Error bounds on the dipole moment μ_y of imidazo[1,2-a]pyridine

Imidazo[1,2-a]pyridine, C₇H₆N₂, has the SMILES c1ccn2ccnc2c1, whose order numbers its heavy atoms. It is held planar, with these (y, z) in Å: C1 (−0.91, −1.91), C2 (0.52, −1.95), C3 (1.24, −0.79), N4 (0.58, 0.42), C5 (1.05, 1.72), C6 (−0.08, 2.51), N7 (−1.23, 1.77), C8 (−0.83, 0.50), C9 (−1.57, −0.70). Hydrogens lie on the outer bisectors, with C–H = 1.09 Å. Ĥ is the Coulomb Hamiltonian of 8 of its 10 valence π electrons (54 electrons in all are frozen) in 8 orbitals: π₂² π₃² π₄² π₅² of Hartree–Fock (RHF) in 6-31G, and the 4 virtual π combinations closest to the STO-3G space. Its rounded integrals define a finite-basis problem, not the continuum one. Energies are in mEh, with totals counted from E(RHF) = −377.285 Eh. The Fock levels are π₂ −471, π₃ −442 (26% on C9), π₄ −333 (26% on C6), π₅ −287 (27% on C5), π₆ 175 (25% each on C3 and C9), π₇ 220 (25% each on C2 and C8), π₈ 332 (38% on C6) and π₉ 418 (22% on C9). Percentages are uncertified weights of orbitals on atoms and, below, of vectors in excitations i → a of the RHF determinant (only the largest are listed).

ψ is the lowest of 1764 ¹A′ states (in Cs), and A is the dipole moment μ_y, Σqy over all charges q, about the centre of nuclear charge (in D). Operators are projected on these states. Atomic orbitals are the valence STO-3G functions, projected on all valence π orbitals, inactive ones included, and Löwdin-orthogonalized. Enclose ⟨A⟩ in ψ from the means E, a and standard deviations σ, Δ of Ĥ, A in trial states φ: Ritz vectors in the Hartree–Fock determinant's Krylov spaces. A sharp floor under the second level may be used. Bounds are rounded outwards. Widths are taken from the printed bounds; other table entries, intermediate steps and diagnostics use unrounded values.

As an exception, ratios quoted in the text come from the printed numbers. Bounds on sin θ and the margin after ± are rounded up, and the worst-case cos θ down.

The one-electron matrix of A has the rounded eigenvalues −6.28, −5.19, −3.12, −0.55, 1.86, 3.88, 5.04, 6.9, and the frozen electrons add 0.50. Filling the unrounded ones from either end with 4 pairs gives A₋ = −29.8 ≤ A ≤ A₊ = 35.9. Shell by shell, RHF gives 0.503 (frozen electrons) − 2×0.381 (π₂) + 2×2.430 (π₃) − 2×0.833 (π₄) + 2×0.125 (π₅) ≈ 3.18. The determinant's Δ² = 2×2.66² (π₄ → π₆) + 2×2.20² (π₅ → π₇) + 2×1.93² (π₅ → π₆) + 2×1.88² (π₃ → π₈) + 2×1.87² (π₄ → π₇) + 2×1.46² (π₅ → π₈) + … ≈ 7.50², and its σ² = 263² is 7.3% π₄ π₅ → π₆ π₇, 5.2% π₃ π₅ → π₆ π₉ and 4.1% π₄² → π₇². The second ¹A′ level (26% π₅ → π₇), rounded down, is β = 152. A verified Cholesky factorization of Ĥ − β plus a rank-one term proves that only ψ lies below it (this step needs the whole matrix, and is not timed below).

Write ψ = φ cos θ + χ sin θ, with χ ⊥ φ. Any admixture of levels above β adds to the spread of φ's energy, so (Temple, Eckart) tan θ ≤ σ/(β − E), which for Krylov 2 is 111.8/(152 + 74.4): at worst, sin θ = 0.443 and cos θ = 0.8965. If B ⪰ 0 has mean b in φ, Cauchy–Schwarz gives ⟨B⟩ ≥ ⟨ψ|B|φ⟩²/b ≥ (b cos θ − Δ sin θ)²/b for a positive bracket (Weinhold). Here a = 3.18 and Δ = 6.455. For B = A + 29.8 the bracket is 32.98×0.8965 − 6.455×0.443 = 26.71, so ⟨A⟩ ≥ −29.8 + 26.71²/32.98 ≈ −8.2. For B = 35.9 − A the bracket is 32.72×0.8965 − 6.455×0.443 = 26.47, so ⟨A⟩ ≤ 35.9 − 26.47²/32.72 ≈ 14.5. Without Δ, the bound a ± (A₊ − A₋) sin θ = 3.18 ± 29.1 is 2.6 times as wide.

The same steps for each trial state, with the milliseconds taken to find it, give:
φ | dimension | ms | E | σ | a | Δ | sin θ ≤ | lower | upper
RHF | 1 | <0.1 | 0.0 | 263 | 3.18 | 7.50 | 0.866 | −26.8 | 33.0
Krylov 2 | 2 | 7 | −74.4 | 112 | 3.18 | 6.46 | 0.443 | −8.2 | 14.5
Krylov 4 | 4 | 14 | −86.0 | 29.2 | 3.14 | 6.12 | 0.122 | 1.1 | 5.1
Krylov 6 | 6 | 20 | −86.7 | 9.82 | 3.10 | 6.10 | 0.0412 | 2.5 | 3.7
Krylov 8 | 8 | 27 | −86.8 | 3.98 | 3.08 | 6.09 | 0.0167 | 2.86 | 3.30
Krylov 12 | 12 | 40 | −86.8 | 0.513 | 3.068 | 6.09 | 0.00216 | 3.041 | 3.094
Krylov 16 | 16 | 54 | −86.8 | 0.0585 | 3.0672 | 6.09 | 0.000245 | 3.0641 | 3.0702

The RHF value, 3.18451, is first excluded by Krylov 12, and Krylov 16 proves that correlation in this space lowers ⟨A⟩ by 0.1143 to 0.1205 D. ⟨A⟩ is positive, as Krylov 4 is the first to prove. The width at Krylov 16 is 5.2% of 0.118, the distance from RHF's 3.185 to the uncertified true 3.067.

Diagonalization (uncertified) gives E₀ = −86.80 and ⟨A⟩ = 3.06722, and locates the slack. For some of the trial states, the table compares the bound on sin θ that an exact E₀ would allow with the true value, and then shows what the error χ is made of and how much it changes ⟨A⟩:
φ | E − E₀ | Eckart's √((E − E₀)/(β − E₀)) | true sin θ | χ | unsigned cosine of χ and (A − a)φ | linear term, sin 2θ ⟨χ, Aφ⟩ | ⟨A⟩ − a
Krylov 2 | 12 | 0.23 | 0.13 | 61% doubles | 0.063 | −0.11 | −0.12
Krylov 4 | 0.84 | 0.060 | 0.040 | 47% doubles | 0.16 | −0.076 | −0.076
Krylov 6 | 0.11 | 0.022 | 0.016 | 64% singles | 0.20 | −0.038 | −0.038
Krylov 8 | 0.017 | 0.0085 | 0.0064 | 60% singles | 0.19 | −0.014 | −0.014
Krylov 12 | 0.00024 | 0.0011 | 0.00067 | 53% singles | 0.047 | −0.00038 | −0.00038

At Krylov 4, the bound on sin θ is 3.0 times the truth: it allows for an error only 239 above E₀, while the root-mean-square excitation is 729.

With Krylov 16's sin θ ≤ 0.000245, other observables are bounded too:
observable | range | RHF | a | Δ | lower | upper
π population of C3, the number of electrons in its atomic orbital | [0.19, 2] | 1.0117 | 1.02791 | 0.541 | 1.02764 | 1.02818
electric field gradient at N7, Σq(3x² − r²)/r⁵ over all other charges q, about that nucleus (in a.u.) | [−2.42, 2.49] | 0.3515 | 0.3909 | 1.48 | 0.3901 | 0.3917